Jaynes–Cummings–Hubbard model on the chain of fused hexagons at filling 2

Each site of the infinite chain of fused hexagons (two legs ABAB…, with rungs between the A sites) holds any number of photons a, and one two-level atom with lowering operator σ, so that n = a†a + σ†σ counts excitations. An A site (1/2 of all) has 2 leg bonds and 1 rung bond, and a B site has 2 leg bonds.
H = −Σ_leg K_ij − ½ Σ_rung K_ij + Σ u_i, with K_ij = a_i†a_j + h.c. and u = 15σ†σ − 30(a†σ + σ†a).
Bound e, the lowest energy per site at mean density ⟨n⟩ = 2.

Bounds and percentage ranges are rounded outwards (lower ends down, upper ends up). Gaps and other percentages come from the printed numbers.

Anderson's bound writes H as a sum of overlapping cluster Hamiltonians h, each at least its lowest level. A chemical potential handles the density: replacing u by v = u + 12.5n shifts e by 25. Each h conserves N = Σ n, so small N can be diagonalized (levels at or near the minimum are rounded down, to certified floors). For the tail of large N, h is bounded by a sum of one-site floors, since ±K_ij ≤ n_i + n_j, and a tangent to the lower polariton, 15/2 − √(225/4 + 900n), gives u ≥ −24.2 − 7.2n.
A leg bond, from A to B, has h = −K₁₂ + 0.4v₁ + ½v₂. For N = 0…8 the lowest levels are 0, −5.752, −10.195, −11.445, −11.8962, −11.767, −11.222, −10.359, −9.245. For whole n the floor is 1.12n − 9.68 ≥ 1.1n − 9.68 on A and 1.65n − 12.1 ≥ 1.1n − 12.1 on B, so h ≥ 1.1N − 21.78, which is at least −11.88 from N = 9 on.
A rung bond has h = −½K₁₂ + 0.2(v₁ + v₂). For N = 0…7 the lowest levels are 0, −2.5, −4.569, −5.194, −5.4504, −5.445, −5.251, −4.913. For whole n the floor is 0.56n − 4.84 ≥ 0.56n − 4.84 on each end, so h ≥ 0.56N − 9.68, which is at least −5.2 from N = 8 on.
So e ≥ −25 − 11.8962 + 1/4 × (−5.4504) ≥ −38.259.

For the star of bonds around an A site, let h be 0.64u + 8.31n at the centre, plus the mean of 0.64u + 8.49n − 1.36K over its 2 leg neighbours, plus 0.15u + 1.92n − 0.25K for its rung neighbour. For N = 0…10 the lowest levels are 0, −6.797, −10.317, −13.566, −15.219, −16.241, −16.737, −16.9344, −16.919, −16.716, −16.362, and none is below −15.883 from there to N = 30. For whole n the floor is 2.092n − 15.488 ≥ 0.58n − 15.488 on the centre, 1.261n − 7.744 ≥ 0.58n − 7.744 on each of 2 tips and 0.59n − 3.63 ≥ 0.58n − 3.63 on one tip, so h ≥ 0.58N − 34.606, which is at least −16.626 from N = 31 on.
For the star of bonds around a B site, let h be 0.36u + 4.45n at the centre, plus the mean of 0.21u + 2.71n − 0.64K over its 2 leg neighbours. For N = 0…9 the lowest levels are 0, −4.015, −5.286, −6.422, −6.976, −7.258, −7.3746, −7.364, −7.253, −7.062, and none is below −6.805 from there to N = 24. For whole n the floor is 1.218n − 8.712 ≥ 0.26n − 8.712 on the centre and 0.279n − 2.541 ≥ 0.26n − 2.541 on each of 2 tips, so h ≥ 0.26N − 13.794, which is at least −7.294 from N = 25 on.
The stars add up to H with u replaced by u + 12.94n, so e ≥ −25.88 + 1/2 × (−16.9344) + 1/2 × (−7.3746) ≥ −38.035.

Trial states bound e from above. The best Gutzwiller product of one-site states that was found has probabilities P(0), P(1), … ≈ 0.005, 0.257, 0.468, 0.219, 0.046, 0.005, <0.001, … with |⟨a⟩| = 1.20 and |⟨σ⟩| = 0.42 on A, and 0.005, 0.298, 0.484, 0.182, 0.029, 0.002, <0.001, … with |⟨a⟩| = 1.14 and |⟨σ⟩| = 0.40 on B. From its unrounded amplitudes, on-site energy −34.659 and hopping −3.093 give e ≤ −37.752. Products of clusters of 2 sites, holding 1/2 of the leg bonds, give −37.791. Matrix-product states of bond dimension 2, 4, 8 and 12 give −37.810, −37.857, −37.862 and −37.866.

In the table, a cluster's bonds first have equal weights within a class, each with its share of its ends. Then each u, n and bond gets its own weight. The chemical potential is optimized for every entry. Sectors up to the listed N (lower for a row's smaller clusters) are certified one by one, on symmetric states, which hold the lowest level by Perron–Frobenius. An asterisk means that the tail's floor is reached, so a higher N could do better. Gaps from the reweighted bounds to −37.866 are relative to T = 3.14, the size of the hopping energy in the matrix-product state.
clusters | sites | N ≤ | states in the largest sector | e ≥ (equal) | e ≥ (reweighted) | gap | seconds
bonds | 2, 2 | 18 | 72 | −38.259 | −38.258 | 12% | 0.3
pairs of adjacent bonds of one class + rung bonds | 3, 3, 2 | 22 | 991 | −38.100 | −38.087 | 7.0% | 4
stars | 4, 3 | 29 | 33438 | −39.317* | −38.027* | 5.1% | 43

For the stars, leaving the weights of n, of u or of the bonds unoptimized gives −38.051, −38.037 or −38.029. With all weights free, also making equivalent sites agree on every P(n) up to n = 5 gives −37.999. Thus −37.999 ≤ e ≤ −37.866, and the Gutzwiller bound is too high by 3.6% to 7.9% of T.

With the hopping scaled by s, using reweighted pairs of adjacent bonds of one class + rung bonds:
s | e ≥ | Gutzwiller e ≤
1/4 | −35.872 | −35.694
1/2 | −36.528 | −36.283
3/4 | −37.287 | −36.994
5/4 | −38.910 | −38.537
3/2 | −39.749 | −39.344
2 | −41.463 | −41.003
As e is concave in s, the true hopping energy at s = 1 is at least (−41.463 + 37.866)/1 = −3.597 and at most (−37.866 + 36.528)/0.5 = −2.676.